Second-order bounds on the π population of C5 in sydnone

Sydnone, C₂H₂N₂O₂, is the planar ring O–N–NH–CH–C(O), numbered 1 to 5 in that order, with O6 on C5. The ring atoms lie on a circle in the yz plane, with z pointing from its centre to O1 and numbers increasing from +z towards +y, and outside bonds are radial. It has O1–N2 = 1.35, N2–N3 = 1.29, N3–C4 = 1.34, C4–C5 = 1.45, C5–O1 = 1.41, C5–O6 = 1.20, N–H = 1.01 and C–H = 1.09 Å. Ĥ is the Coulomb Hamiltonian of 8 π electrons (36 more are frozen) in 6 orbitals: π₁² π₂² π₃² π₄² of Hartree–Fock (RHF) in cc-pVDZ, and the 2 virtual π combinations closest to the STO-3G space. Its rounded integrals define a finite-basis problem, not the continuum one. Energies are in Eh, with totals counted from E(RHF) = −335.411 Eh. The Fock levels are π₁ −0.725 (32% on O1), π₂ −0.573 (38% on N3), π₃ −0.521 (41% on O6), π₄ −0.320 (42% on C4), π₅ 0.133 (35% on N2) and π₆ 0.311 (52% on C5). Percentages are uncertified weights of orbitals on atoms and, below, of vectors in excitations i → a of the RHF determinant (only the largest are listed).

ψ is the lowest of 105 ¹A′ states (in Cs), and A is the π population of C5, the number of electrons in its atomic orbital. Operators are projected on these states. Atomic orbitals are the valence STO-3G functions, projected on the active orbitals and Löwdin-orthogonalized. Enclose ⟨A⟩ in ψ with a width quadratic in the error of the trial states φ: Ritz vectors in the Hartree–Fock determinant's Krylov spaces. A sharp floor under the second level may be used. Bounds are rounded outwards. Widths are taken from the printed bounds; other table entries, intermediate steps and diagnostics use unrounded values.

As exceptions, shares of the width and ratios quoted in the text come from the printed numbers. The bound s on the sine of φ's angle to ψ is rounded up.

The one-electron matrix of A has the rounded eigenvalues 0 (×5), 1. Filling the unrounded ones from either end with 4 pairs gives A₋ = 0 ≤ A ≤ A₊ = 2. The second ¹A′ level (72% π₄ → π₅), rounded down, is β = 0.187. A verified Cholesky factorization of Ĥ − β plus a rank-one term proves that only ψ lies below it (this step needs the whole matrix, and is not timed below). Let E and a be the means in φ, r = (Ĥ − E)φ, σ = ‖r‖ and f = (A − a)φ. By Temple and Eckart, the sine of φ's angle to ψ is at most s = σ/√(σ² + (β − E)²).

For x ⊥ φ, subtracting [Ĥ, |x⟩⟨φ| − |φ⟩⟨x|] from A leaves ⟨A⟩ unchanged since ψ is an eigenstate (the hypervirial theorem). In φ, the mean becomes a′ = a − 2⟨r, x⟩ and the spread ρ = ‖f − Kx‖, where K is Ĥ − E projected off φ. Splitting ψ along and across φ then puts ⟨A⟩ between a′ ∓ 2sρ + s²(A∓ − a′ ∓ 2σ‖x‖), and solving Kx ≈ f removes the term linear in s.

Krylov 6 has E = −0.0627 and σ = 0.007670, so s = 0.007670/√(0.007670² + 0.2497²) ≈ 0.031. It has a = 0.88268, ‖f‖ = 0.6443 and ⟨r, f⟩ = 0.00105. On f, K has mean 0.59575 and root mean square 0.61259, so the best multiple is x = (0.59575/0.61259²) f = 1.59 f, with ρ = 0.6443×√(1 − (0.59575/0.61259)²) ≈ 0.150. With x minimizing ρ among m vectors f, Kf, …:
m | ms | ρ | ‖x‖ | a′ | 2sρ | lower | upper
0 | – | 0.644 | 0 | 0.88268 | 0.0396 | 0.842 | 0.924
1 | 1 | 0.150 | 1.02 | 0.87933 | 0.00921 | 0.869 | 0.890
2 | 4 | 0.0619 | 1.12 | 0.87906 | 0.00380 | 0.8744 | 0.8840
4 | 7 | 0.0187 | 1.16 | 0.87900 | 0.00115 | 0.8770 | 0.8813
8 | 10 | 0.00120 | 1.17 | 0.87891 | 7.37×10⁻⁵ | 0.8779 | 0.8801
16 | 14 | 6.88×10⁻⁶ | 1.17 | 0.87889 | 4.22×10⁻⁷ | 0.8780 | 0.8800

At m = 8 the bounds are 0.87891 − 7.37×10⁻⁵ − 0.000942×(0.879 + 0.018) and 0.87891 + 7.37×10⁻⁵ + 0.000942×(1.121 + 0.018). The two terms in ρ are then 6.7% of the width, against 97% at m = 0. The last x is 29% π₃ → π₆, 23% π₂ → π₆ and 10% π₁ → π₆, and its largest contributions to a′ − a are −0.0012 (π₃ → π₆), −0.00088 (π₄ → π₆) and 0.00086 (π₂ → π₅).

Diagonalization gives 0.8789424, from which these errors are counted. Each row uses the first m within 15% of its best width (before clipping to A's range), and the last column divides its width by 0.0455, the distance from RHF's 0.8334 to the uncertified true 0.8789 (A₋ or A₊ marks a bound no better than that):
φ | dimension | σ | s | error of a | of the last a′ | width at m = 0 | m used | lower | upper | relative width
RHF | 1 | 0.233 | 0.780 | −0.046 | −0.0011 | 2.0 | 4 | A₋ | A₊ | 44
Krylov 2 | 2 | 0.0875 | 0.341 | −0.032 | −0.0012 | 1.2 | 4 | 0.73 | 1.06 | 7.3
Krylov 4 | 4 | 0.0267 | 0.107 | 0.00061 | −0.00036 | 0.30 | 8 | 0.867 | 0.893 | 0.57
Krylov 6 | 6 | 0.00767 | 0.0307 | 0.0037 | −5.6×10⁻⁵ | 0.082 | 8 | 0.8779 | 0.8801 | 0.048
Krylov 8 | 8 | 0.00261 | 0.0105 | 0.00029 | −3.5×10⁻⁶ | 0.028 | 16 | 0.87884 | 0.87907 | 0.0051
Krylov 12 | 12 | 0.000179 | 0.000717 | −8.8×10⁻⁵ | <10⁻⁸ | 0.0019 | 16 | 0.8789419 | 0.8789431 | 2.6×10⁻⁵

From Krylov 2 to Krylov 12, s falls 480-fold, the plain width 630-fold and the corrected one 280000-fold. The RHF value, 0.83342627, is first excluded by Krylov 4, and Krylov 12 proves that correlation in this space raises ⟨A⟩ by 0.0455156 to 0.0455169. Of the uncertified shift, 0.0455, changes of occupation (chiefly π₂ −0.026, π₃ −0.028, π₄ −0.093, π₅ +0.119 and π₆ +0.042) supply 0.0174. The other 0.0281 is off-diagonal, A_pq times the density matrix, with its largest terms from π₃–π₆ (2×0.291×0.0212 ≈ 0.012), π₂–π₆ (2×0.267×0.0229 ≈ 0.012) and π₁–π₆ (2×0.223×0.0198 ≈ 0.0088).